Bounds on the magnetization of the Kondo lattice model on the triangular tube at n = 1

Spin-½ electrons move on an infinite one-dimensional lattice with sites A, B and C in each cell. Each site i also has a localized spin ½, labelled i′. Each cell's bonds, with the far end's cell offset in brackets, are of two types:
  α (legs): A–A(1), B–B(1), C–C(1), with t = 1
  β (rungs): A–B, A–C, B–C, with t = 2
Each site has four bonds.

  H = −Σ_bonds t T_ij + Σ_sites J_K S_i·S_i′,

with T_ij = Σ_σ (c†_iσ c_jσ + h.c.), n_i = n_i↑ + n_i↓ and S_i the spin at i. Here J_K = 4. There is n = 1 electron per site. Let m be twice the total Sᶻ per site, and e(m) the lowest energy per site at that m. How large can m be in a ground state, with and without a field term −b m?

Bounds are rounded outwards (lower ones down, upper ones up), the lines' intercepts down and trial values Φ up; a tiny safety margin can shift even round values. Percentages come from the printed numbers, and the percentage of saturation is rounded up.

Lower bounds come from Anderson's argument. In a symmetry-averaged state equivalent terms have equal means, so one cell of H − μ Σ n_i − 2bSᶻ has the same mean as any cluster operator h with the same total coefficient for each type of term. That mean is at least the lowest level of h over all particle numbers. All sites are equivalent. The coefficients are optimized on the sites A0 B0 A1, and then on A0 B0 C0 A1 B1, there with T_ij and S_i·S_j allowed on further pairs, in 6 s a point. Sites are named by position, so B1 is site B of cell 1. Upper bounds are from matrix-product states of bond dimension up to 56. The gap between the two is given relative to the energy 0.812 that the lowest trial state gains over uncorrelated sites, filled at random so as to minimize just the on-site terms. These have energy −3.000.

At m = 1/3, with sites numbered from 1 as listed, the coefficients on three sites, at μ = 0 and b = 0.18, round to
  h = −3 T_13 − 6 T_12 + 10.62 S_1·S_1′ + 1.27 S_2·S_2′ + 0.11 S_3·S_3′ − 1.31 Sᶻ_1 + 0.31 Sᶻ_2 − 0.08 Sᶻ_3 − 0.7 Sᶻ_1′ − 0.34 Sᶻ_2′ − 0.04 Sᶻ_3′.
With 0, 1, 2, … electrons the lowest levels are about −0.54, −11.99, −14.97, −15.083, −14.97, −11.99, −0.54. The proved minimum gives e ≥ [−15.0829 + 0.18]/3 ≥ −4.968. A separate certificate, not shown, has less rounded coefficients, and its own minimum over all particle numbers gives −4.967.

At m = 5/3, the coefficients on three sites, at μ = 0 and b = 7.06, round to
  h = −3 T_13 − 6 T_12 + 6.59 S_1·S_1′ + 3.19 S_2·S_2′ + 2.22 S_3·S_3′ − 21.56 Sᶻ_1 − 13.67 Sᶻ_2 − 7.13 Sᶻ_3 − 23.19 Sᶻ_1′ − 11.26 Sᶻ_2′ − 7.91 Sᶻ_3′.
The levels are about −21.18, −35.47, −39.30, −39.360, −39.30, −35.47, −21.18. The proved minimum gives e ≥ [−39.3601 + 7.06 × 5]/3 ≥ −1.354. A separate certificate with less rounded coefficients gives −1.353.

The table's other lower bounds, including all those on 5 sites, come from separate certificates that are not shown. Unless stated otherwise, what follows uses the better lower bound in each row. Full polarization is m = 2. Each certificate holds at every m, as a line of slope b below e(m).
m | lower bound, 3 sites | lower bound, 5 sites | upper bound | gap | the better bound's line
0 | −4.997 | −4.040 | −3.812 | 28% | −4.04
1/3 | −4.967 | −3.901 | −3.540 | 44% | −4.116 + 0.643m
2/3 | −4.871 | −3.600 | −3.266 | 41% | −4.569 + 1.453m
1 | −4.608 | −3.043 | −2.778 | 33% | −4.765 + 1.722m
4/3 | −3.704 | −2.457 | −2.150 | 38% | −5.065 + 1.956m
5/3 | −1.353 | −1.014 | −0.853 | 20% | −11.083 + 6.041m
The fully polarized state is a single product state, with e(2) = 1 exactly.

Without a field, no line may lie above a trial energy at the ground state's m. Here the state with m = 0 reaches −3.812, so m ≤ (−3.812 + 4.116)/0.643 ≤ 0.48. That is 24% of saturation at most. By convexity and spin reversal e(0) is the minimum, so full polarization costs at least 1.000 + 3.812 = 4.812 and at most 1.000 + 4.040 = 5.04 per site. To beat the state with m = 5/3, saturation needs b ≥ (1.000 + 0.853)/(1/3) ≥ 5.559.

In a field, m minimizes e − bm. A line a + sm and a trial value Φ of e − bm then require a + (s − b)m ≤ Φ.
  At b = 1 the state with m = 2/3 reaches −3.932, so m ≤ (−3.932 + 4.765)/(1.722 − 1) ≤ 1.16.
  At b = 2.5 the state with m = 4/3 reaches −5.483, so m ≥ (−5.483 + 4.765)/(1.722 − 2.5) ≥ 0.92 and m ≤ (−5.483 + 11.083)/(6.041 − 2.5) ≤ 1.59.
  At b = 3.5 the state with m = 4/3 reaches −6.816, so m ≥ (−6.816 + 4.765)/(1.722 − 3.5) ≥ 1.15 and m ≤ (−6.816 + 11.083)/(6.041 − 3.5) ≤ 1.68.
  At b = 5 the state with m = 5/3 reaches −9.186, so m ≥ (−9.186 + 5.065)/(1.956 − 5) ≥ 1.35 and m ≤ (−9.186 + 11.083)/(6.041 − 5) ≤ 1.83.

Convexity also brackets the field that holds a given m between chords (lower limits under 0.01 are left out):
  m = 1/3: b ≤ (−2.778 + 3.901)/(2/3) ≤ 1.69
  m = 2/3: b ≥ (−3.600 + 3.812)/(2/3) ≥ 0.31 and b ≤ (−2.150 + 3.600)/(2/3) ≤ 2.18
  m = 1: b ≥ (−3.043 + 3.812) ≥ 0.76 and b ≤ (−2.150 + 3.043)/(1/3) ≤ 2.68
  m = 4/3: b ≥ (−2.457 + 3.266)/(2/3) ≥ 1.21 and b ≤ (−0.853 + 2.457)/(1/3) ≤ 4.82
  m = 5/3: b ≥ (−1.014 + 2.150)/(1/3) ≥ 3.40 and b ≤ (1.000 + 1.014)/(1/3) ≤ 6.05